Pairing of 9 active spin-½ atoms in shells of an isotropic three-dimensional trap: quasi-spin bounds

The model keeps six levels at ε = 0, 1, 2, 3, 4, 5 (in model units), with room for 1, 3, 6, 10, 15, 21 time-reversed pairs. Of the 9 spin-½ atoms, one in level 4 stays unpaired (seniority 1), and its fixed energy 3 is left out. With p_j pairs in level j, and S₊ = Σ S_j₊ creating a pair in any state,
H = 2 p₂ + 4 p₃ + 6 p₄ + 8 p₅ + 10 p₆ − G S₊S₋, G = 0.5.
Bound the lowest energy E in this sector.

After allowing for any numerical error, bounds are rounded outwards (lower ones down, upper ones up), and the terms that go into them to the safe side. Gaps come from the printed numbers, unless stated otherwise.

Blocking leaves Ω = 1, 3, 6, 9, 15, 21 places for 4 pairs. The levels are quasi-spins 1/2, 3/2, 3, 9/2, 15/2, 21/2, with S_j₊S_j₋ = p_j(Ω_j − p_j + 1). The Fermi sea p = (1, 3, 0, 0, 0, 0) gives E ≤ 6 − 0.5·(1·1 + 3·1) = 4. The total quasi-spin is ≤ 55/2, so its Casimir gives S₊S₋ ≤ 4·52 = 208 and E ≥ 6 − 0.5·208 = −98. The state φ that attains 208 fills each level to 4/55, and has energy (4/55)·414 − 104 ≤ −73.8.

Cooper pairs as bosons. Since p_j ≥ S_j₊S_j₋/Ω_j, Cauchy–Schwarz shows that each pair has at least the energy z, for any z < 0 with G Σ Ω_j/(2ε_j − z) ≤ 1. At z = −20.25 that sum is 0.5·(1/20.25 + 3/22.25 + 6/24.25 + 9/26.25 + 15/28.25 + 21/30.25) < 1, so E ≥ 4·(−20.25) ≥ −81.0.

Cauchy–Schwarz. With weights w = 0.026, 0.071, 0.13, 0.18, 0.264, 0.329 of sum 1, S₊S₋ ≤ Σ S_j₊S_j₋/w_j, so H ≥ Σ f_j(p_j) with convex f_j:
f₁ = −(0.5/0.026) p(2 − p), increments −19.2
f₂ = 2 p − (0.5/0.071) p(4 − p), increments −19.1, −5.0, 9.0
f₃ = 4 p − (0.5/0.13) p(7 − p), increments −19.1, −11.4, −3.7, 4.0, 11.7, 19.4
f₄ = 6 p − (0.5/0.18) p(10 − p), increments −19.0, −13.4, −7.9, −2.3, …, 25.4
f₅ = 8 p − (0.5/0.264) p(16 − p), increments −20.4, −16.6, −12.8, −9.0, …, 32.6
f₆ = 10 p − (0.5/0.329) p(22 − p), increments −21.9, −18.9, −15.8, −12.8, …, 38.9
The 4 smallest increments end at −19.1 (next: −19.1) and give p = (1, 1, 0, 0, 1, 1), so E ≥ −19.24 − 19.13 + 0 + 0 − 20.41 − 21.92 ≥ −80.7.

Two-level pieces. Write H as a sum of five pieces, each with one step of the spectrum and a share of G, so that E is at least the sum of their minima. With q pairs above level k, a piece is tridiagonal in q, for two quasi-spins that Perron–Frobenius makes maximal.
k | piece | quasi-spins | q | lowest ≥
1 | 2 q − 0.06 S₊S₋ | 1/2, 27 | 3 to 4 | −4.781
2 | 2 q − 0.09 S₊S₋ | 2, 51/2 | 0 to 4 | −11.591
3 | 2 q − 0.115 S₊S₋ | 5, 45/2 | 0 to 4 | −17.799
4 | 2 q − 0.125 S₊S₋ | 19/2, 18 | 0 to 4 | −21.295
5 | 2 q − 0.11 S₊S₋ | 17, 21/2 | 0 to 4 | −20.367
Piece 1 has diagonal (−3.42, −4.24) and off-diagonal −0.06·(√204). Shifted by 4.781, its pivots are 1.36, 0.0014 > 0.
Piece 2 has diagonal (−0.36, −3.13, −5.54, −7.59, −9.28) and off-diagonal −0.09·(√204, √600, √882, √768). Shifted by 11.591, its pivots are 11.2, 8.31, 5.47, 2.69, 0.0019 > 0.
Piece 3 has diagonal (−3.22, −5.935, −8.19, −9.985, −11.32) and off-diagonal −0.115·(√1260, √2112, √2322, √1680). Shifted by 17.799, its pivots are 14.6, 10.7, 7.00, 3.43, 0.00034 > 0.
Summing all five, E ≥ −75.84.

Barta. No off-diagonal element of H is positive, so E is at least the least local energy Hψ/ψ of any ψ > 0. With the amplitude Π x_j^p_j on each placement of the 4 pairs, Hψ/ψ = Σ 2ε_j p_j − G[4 + (Σ p_j/x_j)(Σ (Ω_j − p_j) x_j)]. For x = 1, 0.91271, 0.83698, 0.7732, 0.71845, 0.67094, the five lowest of the 104 fillings p and the highest are
(0, 0, 0, 0, 0, 4): 40 − 0.5·(4 + 5.96179·37.90154) ≥ −74.981
(1, 3, 0, 0, 0, 0): 6 − 0.5·(4 + 4.28692·36.84717) ≥ −74.981
(0, 0, 4, 0, 0, 0): 16 − 0.5·(4 + 4.77909·37.23738) ≥ −74.981
(1, 0, 3, 0, 0, 0): 12 − 0.5·(4 + 4.58432·37.07436) ≥ −74.981
(0, 0, 0, 0, 4, 0): 32 − 0.5·(4 + 5.56755·37.7115) ≥ −74.981
(1, 1, 0, 0, 0, 2): 22 − 0.5·(4 + 5.07654·37.33071) ≥ −74.756
So E ≥ −74.981.

The projected BCS state (S₁₊ + 0.91 S₂₊ + 0.84 S₃₊ + 0.78 S₄₊ + 0.72 S₅₊ + 0.67 S₆₊)⁴|blocked⟩/4! has a squared norm of about 31642, the t⁴ coefficient of (1 + t) (1 + 0.8281 t)³ (1 + 0.7056 t)⁶ (1 + 0.6084 t)⁹ (1 + 0.5184 t)¹⁵ (1 + 0.4489 t)²¹. It has ⟨p⟩ ≈ 0.126, 0.319, 0.550, 0.718, 1.03, 1.26 and, from unrounded values, Σ 2ε_j⟨p_j⟩ ≤ 27.9541 and ⟨S₊S₋⟩ ≥ 205.7235, so E ≤ 27.9541 − 0.5·205.7235 ≤ −74.907. Barta's least and greatest local energies Hψ/ψ for a converged ψ > 0 (104 components, 20 ms) give −74.909 ≤ E ≤ −74.908, with ⟨p⟩ ≈ 0.126, 0.320, 0.548, 0.710, 1.03, 1.26. That upper bound is a gain of 78.908 on the sea, of which this projected state misses 0.0013%.

The column G = 0.5 gives the gap from each lower bound above to −74.908, as a share of that gain. The other two use their own gains, and retuned, unrounded bounds.
method | G = 0.125 | G = 0.5 | G = 2 | time
Casimir | 282% | 29% | 6.2% | <1 ms
bosons | 44% | 7.7% | 2.6% | 0.2 s
Cauchy–Schwarz | 39% | 7.3% | 5.0% | 0.1 s
two-level pieces | 52% | 1.2% | 0.050% | 0.1 s
Barta | 9.6% | 0.093% | 0.0038% | 30 ms